A rational local energy for a quadratic-plus-cubic potential in two dimensions

(a) A particle in two dimensions has H = −∇² + V with V = r³/4 + r²/2 (ħ²/2m = 1). E₀ is its lowest energy with angular momentum ℓ = 1. Bound E₀ by Barta's inequality, with a polynomial factor in the positive function, and by a trial state.
(b) As in (a), with V = 2r³ + r²/2.
(c) As in (a), with V = 9r³ + r²/2.

Bounds are rounded outwards (lower ones down, upper ones up). Gaps and percentages come from the rounded numbers as printed.

(a) Writing ψ = re^(iθ)f(r) makes f a radial function in 4 dimensions, with ∇²f = f″ + 3f′/r and weight r³.

If f > 0 and U = Hf/f, the energy of any gf is ∫f²(g′² + Ug²) with the same weight, so E₀ ≥ inf U.

Take f = φ = e^(−r). Then
  f′/φ = −1
  ∇²f/φ = 1 − 3/r
  U = r³/4 + r²/2 − 1 + 3/r
  r(U − 21/8) = r⁴/4 + r³/2 − 29r/8 + 3 = (r − 7/6)²(r²/4 + 13r/12 + 35/16) + r/216 + 13/576 ≥ 0
so E₀ ≥ 21/8 = 2.625.

Take f = (1 − r/2 + 15r²/4)φ with φ = e^(−11r/4). It is positive, as 15r²/4 − r/2 + 1 = (1/16)(r − 4)² + 59r²/16. Then
  f′/φ = −165r²/16 + 71r/8 − 13/4
  ∇²f/φ = 1815r²/64 − 2431r/32 + 711/16 − 39/(4r)
  U = (15r⁵/16 + 7r⁴/4 − 1783r²/64 + 2431r/32 − 711/16 + 39/(4r))/(1 − r/2 + 15r²/4)
  r(15r² − 2r + 4)(U − 53/16) = 15r⁶/4 + 7r⁵ − 1289r³/8 + 621r²/2 − 191r + 39 = (r − 1/2)²[(r − 3/2)²(15r²/4 + 22r + 523/8) + 2(r − 59/32)² + 79/512] + 99r/64 + 125/256 ≥ 0
so E₀ ≥ 53/16 = 3.3125.

Upper bound. The mean energy of any trial state is at least E₀. The state f = e^(−a²r²/2) has ⟨rⁿ⁺²⟩/⟨rⁿ⟩ = (n + 4)/(2a²) and ⟨r⟩ = 3√π/(4a), and kinetic energy 2a². So ⟨H⟩ = 2a² + 15√π/(32a³) + 1/a², which has a minimum near a = 1.03, and a = 31/30 gives E₀ ≤ 961/450 + 50625√π/119164 + 900/961 < 3.8251.

So 3.3125 ≤ E₀ ≤ 3.8251, a gap of 13% of the height above the bottom of the well. Numerically (uncertified) E₀ ≈ 3.82149. On the same scale the lower bounds 2.6250 and 3.3125 miss it by 31% and 13%, and the upper by 0.094%.

(b) Take f = φ = e^(−2r). Then
  f′/φ = −2
  ∇²f/φ = 4 − 6/r
  U = 2r³ + r²/2 − 4 + 6/r
  r(U − 13/3) = 2r⁴ + r³/2 − 25r/3 + 6 = r(r − 1)²(2r + 9/2) + 7(r − 11/12)² + 17/144 ≥ 0
so E₀ ≥ 13/3 > 4.333.

Take f = (1 − r/2 + 6r²)φ with φ = e^(−7r/2). It is positive, as 6r² − r/2 + 1 = 6(r − 1/24)² + 95/96. Then
  f′/φ = −21r² + 55r/4 − 4
  ∇²f/φ = 147r²/2 − 1225r/8 + 69 − 12/r
  U = (12r⁵ + 2r⁴ + 7r³/4 − 73r² + 1225r/8 − 69 + 12/r)/(1 − r/2 + 6r²)
  r(12r² − r + 2)(U − 71/12) = 24r⁶ + 4r⁵ + 7r⁴/2 − 217r³ + 1873r²/6 − 899r/6 + 24 = (r − 1)²[(r − 1/2)²(24r² + 76r + 38/3) + (845/6)(r − 5/13)²] + 2r²/3 + r/6 ≥ 0
so E₀ ≥ 71/12 > 5.916.

Upper bound. The state f = e^(−a²r²/2) has ⟨rⁿ⁺²⟩/⟨rⁿ⟩ = (n + 4)/(2a²) and ⟨r⟩ = 3√π/(4a), and kinetic energy 2a². So ⟨H⟩ = 2a² + 15√π/(4a³) + 1/a², which has a minimum near a = 1.42, and a = 7/5 gives E₀ ≤ 98/25 + 1875√π/1372 + 25/49 < 6.853.

So 5.916 ≤ E₀ ≤ 6.853, a gap of 14% of the height above the bottom of the well. Numerically (uncertified) E₀ ≈ 6.8355. On the same scale the lower bounds 4.333 and 5.916 miss it by 37% and 13%, and the upper by 0.26%.

(c) Take f = φ = e^(−2r). Then
  f′/φ = −2
  ∇²f/φ = 4 − 6/r
  U = 9r³ + r²/2 − 4 + 6/r
  r(U − 47/6) = 9r⁴ + r³/2 − 71r/6 + 6 = (r − 2/3)²(9r² + 25r/2 + 32/3) + 2(r − 19/24)² + 5/864 ≥ 0
so E₀ ≥ 47/6 > 7.833.

Take f = (1 − r + 13r²)φ with φ = e^(−5r). It is positive, as 13r² − r + 1 = 13(r − 1/26)² + 51/52. Then
  f′/φ = −65r² + 31r − 6
  ∇²f/φ = 325r² − 480r + 154 − 18/r
  U = (117r⁵ − 5r⁴/2 + 17r³/2 − 649r²/2 + 480r − 154 + 18/r)/(1 − r + 13r²)
  r(13r² − r + 1)(U − 10) = 117r⁶ − 5r⁵/2 + 17r⁴/2 − 909r³/2 + 490r² − 164r + 18 = (r − 5/6)²[(r − 1/4)²(117r² + 251r + 16813/48) + 16(r − 1/2)² + 71r/96 + 539/19200] + 6689r²/10800 + 2269r/4320 ≥ 0
so E₀ ≥ 10.

Upper bound. The state f = e^(−a²r²/2) has ⟨rⁿ⁺²⟩/⟨rⁿ⟩ = (n + 4)/(2a²) and ⟨r⟩ = 3√π/(4a), and kinetic energy 2a². So ⟨H⟩ = 2a² + 135√π/(8a³) + 1/a², which has a minimum near a = 1.88, and a = 15/8 gives E₀ ≤ 225/32 + 64√π/25 + 64/225 < 11.854.

So 10.000 ≤ E₀ ≤ 11.854, a gap of 16% of the height above the bottom of the well. Numerically (uncertified) E₀ ≈ 11.8229. On the same scale the lower bounds 7.833 and 10.000 miss it by 34% and 15%, and the upper by 0.26%.